A sum of squares for a compass model on an infinite decorated chain of three sites per cell

Each site has a spin ½ with Pauli matrices X, Y, Z, and a string is a product of these. H is the sum of h over all shifts of the site numbers by multiples of 3. Enclose the ground-state energy per cell, e₀, for
  (a) h = −2Y₁Y₂ − X₁X₄ − 2X₁X₅ − 3Z₂Z₃ − Z₂Z₄ − X₃X₅
  (b) h = 3Y₁Y₂ + 3X₁X₄ + 4X₁X₅ + 2Z₂Z₃ + 2Z₂Z₄ + 4X₃X₅

Bounds are rounded outwards (lower ones down, upper ones up). Unless stated otherwise, percentages come from the rounded numbers as printed.

(a) Giving each term its own lowest eigenvalue, e₀ ≥ −10. The aim is to write the energy as a constant plus squares A†A, whose means cannot be negative. H is unchanged by shifts. Average the ground state over them, and write ≃ between operators that then have equal means. In A†A, two strings with real coefficients leave a cross term only if they commute, and a relative factor i reverses that. Take
  A₁ = 6 − 2Y₁Y₂ − 4Z₂Z₃ + iZ₂X₄Y₅ − iX₁Z₄Y₅ − 3X₁X₃
    A₁†A₁ = 67 − 24Y₁Y₂ − 48Z₂Z₃ − 36X₁X₃ + 4Y₁X₂X₄Y₅ + 4Z₁Y₂Z₄Y₅
  A₂ = 7 − 2Y₁Y₂ − 5X₁X₄ − 5Z₂Z₄ − iZ₂X₄Y₅ + iX₁Z₄Y₅
    A₂†A₂ = 105 − 28Y₁Y₂ − 70X₁X₄ − 70Z₂Z₄ − 4Y₁X₂X₄Y₅ − 4Z₁Y₂Z₄Y₅ − 20Y₄Y₅ ≃ 105 − 48Y₁Y₂ − 70X₁X₄ − 70Z₂Z₄ − 4Y₁X₂X₄Y₅ − 4Z₁Y₂Z₄Y₅
  A₃ = 6X₁ − 12X₅ + 3X₃ + 3iY₄Z₅ − 7iY₅Z₆
    A₃†A₃ = 247 − 144X₁X₅ + 36X₁X₃ − 72X₃X₅ − 72Y₄Y₅ − 168Z₅Z₆ ≃ 247 − 144X₁X₅ + 36X₁X₃ − 72X₃X₅ − 72Y₁Y₂ − 168Z₂Z₃
Let W = A₁†A₁ + A₂†A₂ + A₃†A₃, and compare it with the energy term by term:
operator | coefficient in W | in 72h
Y₁Y₂ | −24 − 48 − 72 = −144 | −144
X₁X₄ | −70 | −72
X₁X₅ | −144 | −144
Z₂Z₃ | −48 − 168 = −216 | −216
Z₂Z₄ | −70 | −72
X₃X₅ | −72 | −72
X₁X₃ | −36 + 36 = 0 | 0
Y₁X₂X₄Y₅ | 4 − 4 = 0 | 0
Z₁Y₂Z₄Y₅ | 4 − 4 = 0 | 0
1 | 67 + 105 + 247 = 419 | 0
So 72h ≃ W − 419 − 2X₁X₄ − 2Z₂Z₄. As ⟨W⟩ ≥ 0 and no string's mean exceeds 1 in size, e₀ ≥ (−419 − 2 − 2)/72 = −47/8 = −5.875.

For an upper bound, take the state (unnormalized, with Z = 1 on ↑), repeated every three sites:
  6|↑↑↑⟩ − 2|↑↑↓⟩ − 4|↑↓↑⟩ + 7|↑↓↓⟩ − 7|↓↑↑⟩ + 4|↓↑↓⟩ + 2|↓↓↑⟩ − 6|↓↓↓⟩ on sites 1, 2 and 3, with ⟨X₁⟩ = −20/21, ⟨Z₁⟩ = ⟨Z₂⟩ = 0, ⟨X₂⟩ = −76/105, ⟨X₃⟩ = −16/21, ⟨Y₁Y₂⟩ = 32/105, ⟨Z₂Z₃⟩ = 13/21
A term's mean is the product of its parts' means in the blocks. This gives ⟨h⟩ = −2·(32/105) − (−20/21)·(−20/21) − 2·(−20/21)·(−76/105) − 3·(13/21) − (−16/21)·(−76/105) = −2339/441 ≤ −5.3038.

Hence −5.875 ≤ e₀ ≤ −5.3038, a gap of 11% of the trial energy's depth below the spectrum's mean (at 0). A ring of 12 sites gives −5.442 (uncertified). Of the unrounded lower bound's slack in that ring, in shares rounded to add up, the squares in turn hold 15%, 51%, 28%, and the leftover terms 6%.

(b) Term by term, e₀ ≥ −18. Average as before. Take
  A₁ = 4 + Y₁Y₂ + Z₂Z₃ − 4X₁X₃
    A₁² = 34 + 8Y₁Y₂ + 8Z₂Z₃ − 32X₁X₃
  A₂ = 4 + 3X₁X₄ + 2Z₂Z₄ + Y₄Y₅
    A₂² = 30 + 24X₁X₄ + 16Z₂Z₄ + 8Y₄Y₅ ≃ 30 + 24X₁X₄ + 16Z₂Z₄ + 8Y₁Y₂
  A₃ = 4 + 2X₁X₅ + 4X₃X₅ + 2Y₄Y₅ + 2Z₅Z₆ − iX₁Y₄Z₅ + iX₁Y₅Z₆ + 2X₁X₃
    A₃†A₃ = 50 + 40X₁X₅ + 40X₃X₅ + 12Y₄Y₅ + 12Z₅Z₆ + 32X₁X₃ ≃ 50 + 40X₁X₅ + 40X₃X₅ + 12Y₁Y₂ + 12Z₂Z₃ + 32X₁X₃
Let W = 4A₁² + 5A₂² + 4A₃†A₃:
operator | in W | in 40h
Y₁Y₂ | 4·8 + 5·8 + 4·12 = 120 | 120
X₁X₄ | 5·24 = 120 | 120
X₁X₅ | 4·40 = 160 | 160
Z₂Z₃ | 4·8 + 4·12 = 80 | 80
Z₂Z₄ | 5·16 = 80 | 80
X₃X₅ | 4·40 = 160 | 160
X₁X₃ | 4·(−32) + 4·32 = 0 | 0
1 | 4·34 + 5·30 + 4·50 = 486 | 0
So 40h ≃ W − 486. As ⟨W⟩ ≥ 0, e₀ ≥ −12.15.

For an upper bound, take these blocks side by side, repeated every six sites:
  |↑↑⟩ − |↑↓⟩ + |↓↑⟩ − |↓↓⟩ on sites 1 and 4, with ⟨X₁⟩ = 1, ⟨Y₁⟩ = ⟨Z₁⟩ = ⟨Y₄⟩ = ⟨Z₄⟩ = 0, ⟨X₄⟩ = ⟨X₁X₄⟩ = −1
  |↑↑⟩ − |↑↓⟩ + |↓↑⟩ − |↓↓⟩ on sites 3 and 5, with ⟨Z₃⟩ = ⟨Y₅⟩ = ⟨Z₅⟩ = 0, ⟨X₅⟩ = ⟨X₃X₅⟩ = −1
  |↑↑⟩ + |↑↓⟩ − |↓↑⟩ − |↓↓⟩ on sites 6 and 8, with ⟨Z₆⟩ = ⟨Y₈⟩ = ⟨Z₈⟩ = 0, ⟨X₈⟩ = 1, ⟨X₆X₈⟩ = −1
The terms of h and of its shift by 3 give e₀ ≤ [3·(−1) + 4·(−1) + 4·(−1) + 3·(−1) + 4·(−1) + 4·(−1)]/2 = −11.

Hence −12.15 ≤ e₀ ≤ −11, a gap of 10% of the trial energy's depth below the spectrum's mean (at 0). A ring of 12 sites gives −11.529. The squares hold 7%, 78%, 15%.